A characteristic polynomial for two electrons on a cube

The bonds ⟨ij⟩ are 1–2, 1–4, 1–5, 2–3, 2–6, 3–4, 3–7, 4–8, 5–6, 5–8, 6–7, 7–8. An up and a down electron hop with amplitude −t, and have energy U on the same site and V on bonded sites. Enclose the lowest eigenvalue E₀ for
  (a) t = 1; U = 12; V = −1
  (b) t = 1; U = 4; V = −4
  (c) t = 2; U = −8; V = −1
  (d) t = 1; U = −8; V = 1

Bounds are rounded outwards (lower ones down, upper ones up). Percentages come from the rounded numbers as printed.

(a) Let ψ depend on the particles' sites, in the order named. No off-diagonal element is positive, so by Perron–Frobenius some ground state is nonnegative and has every symmetry. Up to the site permutations (1 2 3 7 8 5)(4 6), (1 3)(5 7) and (1 6)(4 7), and exchanging the electrons, the amplitudes (with their weights) are ψ₁ on [1,1] (8), ψ₂ on [1,2] (24), ψ₃ on [1,3] (24), ψ₄ on [1,7] (8). The weight w counts the configurations that share an amplitude. H is symmetric for the squared norm Σ wψ², and ⟨H⟩ = Σ wψ(Hψ)/Σ wψ². On the amplitudes, H acts as
  (Hψ)₁ = 12ψ₁ − 6ψ₂
  (Hψ)₂ = −2ψ₁ − ψ₂ − 4ψ₃
  (Hψ)₃ = −4ψ₂ − 2ψ₄
  (Hψ)₄ = −6ψ₃
The sums of the principal minors, size by size, are 12 − 1 = 11; −24 − 16 − 12 = −52; −192 − 144 + 12 = −324; 288. So q(x) = det(x − H) = x⁴ − 11x³ − 52x² + 324x + 288.

Expand about a whole number just below the spectrum: q(−6 + u) = u⁴ − 35u³ + 362u² − 1104u + 144. The roots u are real because H is Hermitian, and positive because the signs alternate. With cₖ the coefficient of uᵏ, Σ 1/u = −c₁/c₀ and Σ 1/u² = (c₁² − 2c₀c₂)/c₀², and each sum exceeds the term of the lowest root. Σ 1/u = 23/3 gives E₀ ≥ −5.8696 (Newton's step), and Σ 1/u² = (1104² − 2·144·362)/144² gives E₀ ≥ −6 + 144/√1114560 ≥ −5.8637. The quotient of the sums is a weighted mean of the roots, so E₀ ≤ −6 + 1104·144/1114560 ≤ −5.8573. The trial state ψ = (1, 3, 3, 3) has Hψ = (−6, −17, −18, −18) and ⟨H⟩ = (−48 − 1224 − 1296 − 432)/(8 + 216 + 216 + 72) = −375/64 ≤ −5.8593.

Hence −5.8637 ≤ E₀ ≤ −5.8593, a gap of 0.091% of the trial energy's depth below the best unsymmetrized configuration (at −1). Numerically (uncertified) E₀ ≈ −5.86354, so the upper bound has 96% of the slack.

(b) Now
  (Hψ)₁ = 4ψ₁ − 6ψ₂
  (Hψ)₂ = −2ψ₁ − 4ψ₂ − 4ψ₃
  (Hψ)₃ = −4ψ₂ − 2ψ₄
  (Hψ)₄ = −6ψ₃
The minors add to 4 − 4 = 0; −28 − 16 − 12 = −56; −64 − 48 + 48 = −64; 336. So q(x) = x⁴ − 56x² + 64x + 336 = (x − 6)(x + 2)(x² + 4x − 28). The lowest root is E₀ = −2 − 4√2 ≈ −7.6569.

(c) Now
  (Hψ)₁ = −8ψ₁ − 12ψ₂
  (Hψ)₂ = −4ψ₁ − ψ₂ − 8ψ₃
  (Hψ)₃ = −8ψ₂ − 4ψ₄
  (Hψ)₄ = −12ψ₃
The minors add to −8 − 1 = −9; −40 − 64 − 48 = −152; 512 + 384 + 48 = 944; 1920. So q(x) = x⁴ + 9x³ − 152x² − 944x + 1920.

Now q(−15 + u) = u⁴ − 51u³ + 793u² − 3809u + 2130. The roots u are real because H is Hermitian, and positive because the signs alternate. With cₖ the coefficient of uᵏ, Σ 1/u = −c₁/c₀ and Σ 1/u² = (c₁² − 2c₀c₂)/c₀², and each sum exceeds the term of the lowest root. Σ 1/u = 3809/2130 gives E₀ ≥ −14.4408, and Σ 1/u² = (3809² − 2·2130·793)/2130² gives E₀ ≥ −15 + 2130/√11130301 ≥ −14.3616. Their quotient gives E₀ ≤ −15 + 3809·2130/11130301 ≤ −14.2710. The trial state ψ = (8, 4, 3, 2) has Hψ = (−112, −60, −40, −36) and ⟨H⟩ = (−7168 − 5760 − 2880 − 576)/(512 + 384 + 216 + 32) = −2048/143 ≤ −14.3216.

Hence −14.3616 ≤ E₀ ≤ −14.3216, a gap of 0.63% of the trial energy's depth below the best unsymmetrized configuration (at −8). Numerically E₀ ≈ −14.3587, so the upper bound has 93% of the slack.

(d) Now
  (Hψ)₁ = −8ψ₁ − 6ψ₂
  (Hψ)₂ = −2ψ₁ + ψ₂ − 4ψ₃
  (Hψ)₃ = −4ψ₂ − 2ψ₄
  (Hψ)₄ = −6ψ₃
The minors add to −8 + 1 = −7; −20 − 16 − 12 = −48; 128 + 96 − 12 = 212; 240. So q(x) = x⁴ + 7x³ − 48x² − 212x + 240.

Now q(−10 + u) = u⁴ − 33u³ + 342u² − 1152u + 560. Σ 1/u = 72/35 gives E₀ ≥ −9.5139, and Σ 1/u² = (1152² − 2·560·342)/560² gives E₀ ≥ −10 + 560/√944064 ≥ −9.4237. Their quotient gives E₀ ≤ −10 + 1152·560/944064 ≤ −9.3166. The trial state ψ = (9, 2, 1, 1) has Hψ = (−84, −20, −10, −6) and ⟨H⟩ = (−6048 − 960 − 240 − 48)/(648 + 96 + 24 + 8) = −912/97 ≤ −9.4020.

Hence −9.4237 ≤ E₀ ≤ −9.4020, a gap of 1.5% of the trial energy's depth below the best unsymmetrized configuration (at −8). Numerically E₀ ≈ −9.4193, so the upper bound has 80% of the slack.